E⊗e Jahn–Teller model with spin–orbit splitting: sixth level of a sector

A doublet (σz = ±1, σ₊ = σ₋† = |↑⟩⟨↓|) couples to the two circular components a and b of an untruncated vibration. In units of a's quantum,
H = a†a + b†b + σz + 1.5(aσ₊ + a†σ₋) + 1.5(b†σ₊ + bσ₋).
Enclose the sixth-lowest eigenvalue E among the states that H connects to |0,0,↓⟩ (no quanta in a, none in b).

Bounds are rounded outwards (lower ones down, upper ones up). Gaps come from the printed numbers.

aσ₊ annihilates |0,0,↓⟩, and b†σ₊ and a†σ₋ alternately generate |0,0,↓⟩, |0,1,↑⟩, |1,1,↓⟩, |1,2,↑⟩, |2,2,↓⟩, …. In this chain d(n) = ⟨n|H|n⟩ and β(n) = ⟨n−1|H|n⟩², counting sites from 0.
|j,j,↓⟩: d(2j) = j + j − 1 = 2j − 1, β(2j) = 2.25j.
|j,j+1,↑⟩: d(2j+1) = j + (j+1) + 1 = 2j + 2, β(2j+1) = 2.25(j+1).
Thus d = −1, 2, 1, 4, 3, 6, 5, 8, … and β = 0, 2.25, 2.25, 4.5, 4.5, 6.75, 6.75, 9, ….

For any weight q > 0, a link can lower the energy by at most qψ(n)² + (β/q)ψ(n−1)², by a completed square. So H ≥ diag R, with R(n) = d(n) − q(n) − β(n+1)/q(n+1) and q(0) = 0. For the tail, q(2j) = 0.625j and q(2j+1) = 0.625(j+1) give
R(2j) = 2j − 1 − 0.625j − 3.6 = 1.375j − 4.6,
R(2j+1) = 2j + 2 − 0.625(j+1) − 3.6 = 1.375j − 2.225.
Beyond site 16, R(n) ≥ R(18) = 7.775 ≥ x = 3.619, so there the pivots of H − x, eliminated inwards by p(n) = d(n) − x − β(n+1)/p(n+1), are at least q(n). From q(17) = 5.625, rounding down:
p(16): 11.381 − 20.25/5.625 → 7.781
p(15): 12.381 − 18/7.781 → 10.067
p(14): 9.381 − 18/10.067 → 7.592
p(13): 10.381 − 15.75/7.592 → 8.306
p(12): 7.381 − 15.75/8.306 → 5.484
p(11): 8.381 − 13.5/5.484 → 5.919
p(10): 5.381 − 13.5/5.919 → 3.1
p(9): 6.381 − 11.25/3.1 → 2.751
p(8): 3.381 − 11.25/2.751 → −0.709
p(7): 4.381 + 9/0.709 → 17.074
p(6): 1.381 − 9/17.074 → 0.853
p(5): 2.381 − 6.75/0.853 → −5.533
p(4): −0.619 + 6.75/5.533 → 0.6
p(3): 0.381 − 4.5/0.6 → −7.119
p(2): −2.619 + 4.5/7.119 → −1.987
p(1): −1.619 + 2.25/1.987 → −0.487
p(0): −4.619 + 2.25/0.487 → 0.001
With five negative pivots, Sylvester's law of inertia allows at most five levels below x, so E ≥ 3.619.

Cutting the chain after site 16 can only raise each level (Ritz). At x = 3.621, rounding up:
p(16): 11.379 → 11.379
p(15): 12.379 − 18/11.379 → 10.798
p(14): 9.379 − 18/10.798 → 7.713
p(13): 10.379 − 15.75/7.713 → 8.337
p(12): 7.379 − 15.75/8.337 → 5.49
p(11): 8.379 − 13.5/5.49 → 5.92
p(10): 5.379 − 13.5/5.92 → 3.099
p(9): 6.379 − 11.25/3.099 → 2.749
p(8): 3.379 − 11.25/2.749 → −0.713
p(7): 4.379 + 9/0.713 → 17.002
p(6): 1.379 − 9/17.002 → 0.85
p(5): 2.379 − 6.75/0.85 → −5.562
p(4): −0.621 + 6.75/5.562 → 0.593
p(3): 0.379 − 4.5/0.593 → −7.209
p(2): −2.621 + 4.5/7.209 → −1.996
p(1): −1.621 + 2.25/1.996 → −0.493
p(0): −4.621 + 2.25/0.493 → −0.057
Six are negative, so E < 3.621.

Likewise, with more digits and enough sites to converge, for levels 1 to 7:
level | uncoupled | lower | upper
1 | −1 | −1.8478 | −1.8477
2 | 1 | −0.7424 | −0.7423
3 | 2 | 0.5512 | 0.5513
4 | 3 | 1.9430 | 1.9431
5 | 4 | 3.0711 | 3.0712
6 | 5 | 3.6197 | 3.6198
7 | 6 | 4.9976 | 4.9977
Levels 5 and 6 stay at least 0.548 apart.

Levels 5 to 7 have the mean spacing D ≈ 0.963. Each row is a separate certificate, whose pivots keep more digits than the worked ones.
last site kept | lower (pivots) | upper (chain cut there) | gap/D | time
5 | −0.48 (tail) | 7.92 | 8.7 | 3 ms
7 | 0.90 (tail) | 5.76 | 5.0 | 3 ms
10 | 3.37 | 3.91 | 0.56 | 4 ms
13 | 3.606 | 3.630 | 0.025 | 5 ms
16 | 3.61958 | 3.61980 | 2.3e-4 | 4 ms
20 | 3.619727605 | 3.619727650 | 4.7e-8 | 4 ms
(tail): set by the least R further out.

The uncertified eigenvector's largest weights are 17% on |3,3,↓⟩, 16% on |5,5,↓⟩ and 14% on |4,5,↑⟩, with ⟨a†a⟩ ≈ 3.10, ⟨b†b⟩ ≈ 3.47 and ⟨σz⟩ ≈ −0.258.